Weighted clusters for the spin-1/2 Heisenberg model on a bond-depleted body-centred cubic lattice, J = (0.3, −1, −1, 0.6)

Spins 1/2 sit on an infinite body-centred cubic lattice with 1/8 of its bonds removed. Its 3D cell has two sites (A1, A2), and A2(1,1,0) is A2 shifted by (1,1,0) cells. Each cell's seven bonds form four symmetry classes:
class 1, J₁ = 0.3: A1–A2(1,1,0) (making dimers)
class 2, J₂ = −1: A1–A2(0,0,−1) (making dimers)
class 3, J₃ = −1: A1–A1(1,0,0), A1–A1(0,1,0), A2–A2(1,0,0), A2–A2(0,1,0) (making sheets)
class 4, J₄ = 0.6: A1–A2 (making dimers)
H = Σ J Sᵢ·Sⱼ counts each bond once, with ħ = 1. Bound the ground-state energy per site, e.

Bounds are rounded outwards (lower ones down, upper ones up). Unless stated otherwise, gaps and percentages come from the printed numbers.

Let c₁, c₂, c₃, c₄ be the means of ⟨S·S⟩ over each class. Then e = 0.15 c₁ − 0.5 c₂ − 2c₃ + 0.3 c₄. Adding angular momenta shows −c₂ ≥ −1/4 on a bond, −c₃ ≥ −1/4 on a bond, c₄ ≥ −3/4 on a bond and c₁ + c₄ ≥ −1 on a two-arm star (A1, A2, A2(1,1,0)). Multiplying by 0.5, 2, 0.15 and 0.15 and summing gives e ≥ −0.8875.

Any state bounds e from above. These repeat a unit along the given cell vectors, perhaps with commuting or disjoint gates on top, so that interval arithmetic can evaluate them on the infinite lattice.
optimized unit | repeated by | e ≤
four unentangled spins | (1,0,0) (0,1,0) (0,0,2) | −0.7375 + 10⁻⁶
four spins with 14 commuting gates exp(−iθSᶻSᶻ), one a bond, in local axes | (1,0,0) (0,1,0) (0,0,2) | −0.7479
one 4-site cluster | (1,0,0) (0,1,0) (0,0,2) | −0.7460
one 4-site cluster joined by one 4-site gate | (1,0,0) (0,1,0) (0,0,2) | −0.7480

For Anderson's cluster bound, spread one cell's total couplings, 0.3 for c₁, −1 for c₂, −4 for c₃ and 0.6 for c₄, over the matching terms in a cluster, to make an operator W. Averaged over its symmetry copies, ⟨W⟩ = 2e in the ground state, so e ≥ λ/2 for its lowest eigenvalue λ. The weights can be tuned, and other terms added with weights that cancel over equivalent places, since neither changes that average. These are six of 49 clusters tried with tuned weights, each the best trade-off of bound and simplicity in its size range, except III, picked as a weaker contrast:
I, A1 with five of its seven neighbours and one further site: A1, A2(0,0,−1), A2, A2(1,1,0), A1(1,0,0), A1(0,1,0), A1(1,1,0)
II, a class-3 bond with seven of its twelve neighbours: A1, A1(1,0,0), A1(0,−1,0), A2(1,0,0), A2(1,1,0), A1(1,1,0), A1(0,1,0), A1(1,−1,0), A2(1,0,−1)
III, a class-2 bond with six of its twelve neighbours and two further sites: A1, A2(0,0,−1), A2, A1(0,0,−1), A1(−1,−1,0), A2(1,1,−1), A1(−1,0,0), A1(0,−1,0), A2(1,0,−1), A2(0,1,−1)
IV, a class-3 bond with nine of its twelve neighbours: A1, A1(1,0,0), A1(0,−1,0), A2(1,0,0), A2(1,1,0), A1(1,1,0), A1(0,1,0), A1(1,−1,0), A2, A2(1,0,−1), A2(0,0,−1)
V, A1 with its seven neighbours and five further sites: A1, A2(0,0,−1), A2, A2(1,1,0), A1(−1,0,0), A1(0,−1,0), A1(−1,−1,0), A1(1,0,0), A1(0,1,0), A2(1,0,0), A2(0,1,0), A2(1,0,−1), A2(0,1,−1)
VI, a class-4 bond with its twelve neighbours and two further sites: A1, A2, A1(−1,−1,0), A2(1,1,0), A1(0,0,1), A2(0,0,−1), A1(1,1,0), A2(−1,−1,0), A1(−1,0,0), A1(0,−1,0), A2(1,0,0), A2(0,1,0), A1(1,0,0), A1(0,1,0), A2(−1,0,0), A2(0,−1,0)

The table has certified lower bounds on e, with the number of free weights in brackets. The gap is from a row's best bound to the best trial state's energy, relative to that energy's magnitude, 0.7480.
cluster | sites | bonds by class | equal weights | tuned weights | added pair terms | added four-site terms | gap | seconds
I | 7 | 1+1+4+2 | −0.7944 | −0.7941 (2) | −0.7939 (3) | none free | 6.1% | <0.1
II | 9 | 2+1+8+2 | −0.7883 | −0.7816 (9) | −0.7803 (16) | −0.7802 (49) | 4.3% | 0.7
III | 10 | 2+1+8+2 | −0.7913 | −0.7903 (1) | −0.7873 (2) | none free | 5.3% | 0.1
IV | 11 | 2+2+10+3 | −0.7818 | −0.7773 (13) | −0.7754 (31) | not run | 3.7% | 3
V | 13 | 4+3+12+3 | −0.7812 | −0.7746 (9) | −0.7727 (21) | not run | 3.3% | 1
VI | 16 | 4+2+16+7 | −0.7788 | −0.7749 (6) | −0.7747 (13) | not run | 3.6% | 19
On V, tuned weights close 20% of the gap from −0.7812 and added pair terms 5.7%. The 9 sites of II beat the 10 of III by 0.0071.

Number the sites of V from 1 to 13. Each row's terms share its weight evenly.
for | terms | equal weight | mean in a ground state of that W | tuned weight
c₁ | 1–4 | 0.075 | −0.326 | 0.085
c₁ | 3–7 | 0.075 | −0.332 | 0.103
c₁ | 5–11, 6–10 | 0.15 | −0.324 | 0.112
c₂ | 1–2 | −1/3 | 0.243 | −0.311
c₂ | 8–12, 9–13 | −2/3 | 0.240 | −0.689
c₃ | 1–5, 1–6 | −2/3 | 0.247 | −0.52
c₃ | 1–8, 1–9 | −2/3 | 0.240 | −1.043
c₃ | 2–12, 2–13 | −2/3 | 0.250 | 0.161
c₃ | 3–10, 3–11 | −2/3 | 0.238 | −2.504
c₃ | 4–10, 4–11 | −2/3 | 0.242 | −0.174
c₃ | 5–7, 6–7 | −2/3 | 0.249 | 0.08
c₄ | 1–3 | 0.2 | −0.373 | 0.317
c₄ | 8–10, 9–11 | 0.4 | −0.431 | 0.283
Equal weights let c₃ be 0.238 on 3–10 but 0.250 on the equivalent 2–12. Tuning gives these two terms the weights −1.3 and 0.081, and both means become 0.246 in a mixture of the tuned W's lowest states. For total Sᶻ = 1/2, 3/2, 5/2, 7/2, 9/2, W's lowest levels are −1.5493, −1.5493, −1.5492, −1.4788, −1.3683, and no other sector goes below the least of them. With these rounded weights, interval Cholesky factorization proves W ≥ −1.5493, so e ≥ −0.7747. The table's −0.7746 comes from a separate certificate, with the weights tuned to seven decimals.

That optimum still tells apart operators that the lattice makes equivalent. Added terms equalize the sets (a) and (b) in turn, each the best of up to four tried, using four of the twelve further free weights.
set | added terms | mean just before its turn | weight
(a) | S·S on 1–12, 1–13 | 0.239 | −0.47
(a) | S·S on 2–5, 2–6 | 0.248 | 0.47
(b) | S·S on 5–6 | 0.249 | 0.19
(b) | S·S on 8–9 | 0.245 | 0.16
(b) | S·S on 10–11 | 0.245 | −0.47
(b) | S·S on 12–13 | 0.250 | 0.12
The 13 earlier weights are now 0.12, 0.1, 0.08, −0.82, −0.18, −1.22, −0.72, 0.02, −1.95, −0.15, 0.02, 0.39, 0.21. With this rounding, W ≥ −1.5462, so e ≥ −0.7731, a gain of 0.0016. With unrounded weights, the two steps bring 58% and 42% of the gain. The table's −0.7727 comes from a separate certificate, with all 21 free weights tuned to seven decimals.

The best lower bound is the table's entry for V with added pair terms, whose certificate isn't printed. So −0.7727 ≤ e ≤ −0.7480, which is 0.0105 to 0.0352 below the unentangled state's −0.7375. Quantum Monte Carlo on 1200 sites at temperature 1/40 gives an uncertified −0.7517 ± 0.0001, 85% of the way from the lower bound to the upper.
uncertified mean | optimum of cluster V | best trial state | difference × coefficient in e
c₁ | −0.3235 | −0.2735 | 0.0075
c₂ | 0.2452 | 0.2463 | −0.0006
c₃ | 0.2466 | 0.2460 | 0.0012
c₄ | −0.3613 | −0.3062 | 0.0165
The last column adds up to 0.0246, which differs from cluster V's gap of 0.0247 owing to rounding.

Retuning cluster V, without added terms, at other values of J₃ gives these bounds, beside its uncertified means:
J₃ | e ≥ | c₁ | c₂ | c₃ | c₄
−1.75 | −1.1462 | −0.32 | 0.24 | 0.25 | −0.35
−1.5 | −1.0220 | −0.32 | 0.24 | 0.25 | −0.36
−1.25 | −0.8981 | −0.33 | 0.24 | 0.25 | −0.36
−0.75 | −0.6520 | −0.33 | 0.24 | 0.24 | −0.38
−0.5 | −0.5310 | −0.33 | 0.24 | 0.24 | −0.40
0 | −0.3323 | −0.34 | 0.22 | 0.001 | −0.56
Used as a trial state at another J₃, the original ground state has energy e + (2c₃)(J₃ + 1), which can't be below that row's bound. Since e ≤ −0.7480, J₃ = −0.5 gives c₃ ≥ (−0.5310 + 0.7480)/1 ≥ 0.217.